The one-dimensional exponential model of H₄

Four electrons on a continuous line repel by w(r) = exp(−r/2), in atomic units. Fixed nuclei of charges 1, 1, 1 and 1 at x = −5.5, −1.5, 1.5 and 5.5 attract each with v(x) = −exp(−|x + 5.5|/2) − exp(−|x + 1.5|/2) − exp(−|x − 1.5|/2) − exp(−|x − 5.5|/2). E is the lowest singlet, and E′ the lowest triplet. Nuclear repulsion is not included.

Bounds, including those on v and orbital energies, are rounded outwards (lower ones down, upper ones up). Gaps come from the printed numbers.

Cutting the line at ±15 with Neumann conditions can only lower E, and v ≥ −0.011 outside. With one, two, three or four electrons out there, their repulsion dropped and the rest bounded as below, the energy is at least −2.502 − 0.011 = −2.513, −1.877 − 2 × 0.011 = −1.899, −1.095 − 3 × 0.011 = −1.128 or −4 × 0.011 = −0.044. So a lower bound for |x| < 15 holds on the whole line, up to −2.513.

At the nuclei, v(1.5) = −exp(−3.5) − exp(−1.5) − 1 − exp(−2) = −1.389 and v(5.5) = −exp(−5.5) − exp(−3.5) − exp(−2) − 1 = −1.170. Inside the cuts, orbitals 1 to 5 have energies of at least −1.095, −0.913, −0.791, −0.722, −0.464. Dropping w gives E ≥ −2 × 1.095 − 2 × 0.913 = −4.016.

A preliminary trial state gives E ≤ −2.9. Bazley's inequality w ≥ P[P(w + c)⁻¹P]⁻¹P − c holds for any projection P and shift c > 0. If P keeps the orbital products with energy under the cutoff −2.9 + 6c, all others stay at or above −2.9, and a finite matrix gives the bound. Projected singly, the pairs in the orbitals (1,1,2,2), even or odd under exchange, would trade means for harmonic means:
pair | number | ⟨w⟩ | 1/⟨1/(w + 0.02)⟩ − 0.02
(1,1) even | 1 | 0.484 | 0.313
(1,2) odd | 3 | 0.333 − 0.135 ≈ 0.198 | 0.114
(1,2) even | 1 | 0.333 + 0.135 ≈ 0.468 | 0.249
(2,2) even | 1 | 0.311 | 0.100
First order is about −4.016 + 0.484 + 3 × 0.198 + 0.468 + 0.311 ≈ −2.159. The cutoff −2.78 keeps 92 singlets and gives −2.946. The best trial state's main configurations in the first eight orbitals have these uncertified weights.
orbitals | energy | in that matrix's lowest state | in the best trial state
(1,1,3,3) | −2 × 1.095 − 2 × 0.791 = −3.772 | 0.2880 | 0.2683
(1,1,2,4) | −2 × 1.095 − 0.913 − 0.722 = −3.825 | 0.2277 | 0.2283
(1,1,4,4) | −2 × 1.095 − 2 × 0.722 = −3.634 | 0.1444 | 0.1325
(1,1,2,2) | −2 × 1.095 − 2 × 0.913 = −4.016 | 0.0854 | 0.0902
(1,1,3,5) | −2 × 1.095 − 0.791 − 0.464 = −3.445 | 0.0667 | 0.0629
(1,2,2,3) | −1.095 − 2 × 0.913 − 0.791 = −3.712 | 0.0265 | 0.0431
(2,2,4,4) | −2 × 0.913 − 2 × 0.722 = −3.270 | 0.0468 | 0.0418
all others | – | 0.1145 | 0.1329

Rayleigh–Ritz with walls at ±15 gives upper bounds, and gaps are relative to w's effect, 1.09.
c | cutoff | Neumann states | lower | upper | gap | time
0.02 | −2.78 | 92 | −2.946 | −2.912 | 3.1% | 90 ms
0.1 | −2.3 | 268 | −2.9295 | −2.9235 | 0.55% | 0.18 s
0.2 | −1.7 | 763 | −2.9270 | −2.9251 | 0.17% | 0.58 s
So −2.9270 ≤ E ≤ −2.9251. Removing electrons in turn (the least spin is lowest, by Lieb–Mattis) leaves H₄⁺ in [−2.50109, −2.50077], costing 0.42401 to 0.42623, then H₄²⁺ in [−1.87683, −1.87681], costing 0.62394 to 0.62428, then H₄³⁺ in [−1.09487, −1.09486], costing 0.78194 to 0.78197.

The same method encloses the other state.
state | bound without w (inside the cuts) | main orbitals and weight | lower | upper | minus E
lowest triplet | −3.894 | (1,1,3,4), 45% | −2.9229 | −2.9208 | [0.0022, 0.0062]

Moving the four nuclei gives:
spacings | nuclear repulsion | that plus E | E′ − E (≥ 0 by Lieb–Mattis)
3, 2, 3 | w(2) + 2w(3) + 2w(5) + w(8) = 0.9966 | [−2.4298, −2.4249] | [0.0182, 0.0308]
3.5, 2.5, 3.5 | w(2.5) + 2w(3.5) + 2w(6) + w(9.5) = 0.7423 | [−2.3987, −2.3954] | [0.0059, 0.0148]
4, 3, 4 | w(3) + 2w(4) + 2w(7) + w(11) = 0.55828 | [−2.3688, −2.3668] | [0.0022, 0.0062]
4.5, 3.5, 4.5 | w(3.5) + 2w(4.5) + 2w(8) + w(12.5) = 0.4231 | [−2.3466, −2.3448] | [0, 0.0035]
5.5, 4.5, 5.5 | w(4.5) + 2w(5.5) + 2w(10) + w(15.5) = 0.2472 | [−2.32441, −2.32369] | [0, 0.00167]
The total rises at each step outwards.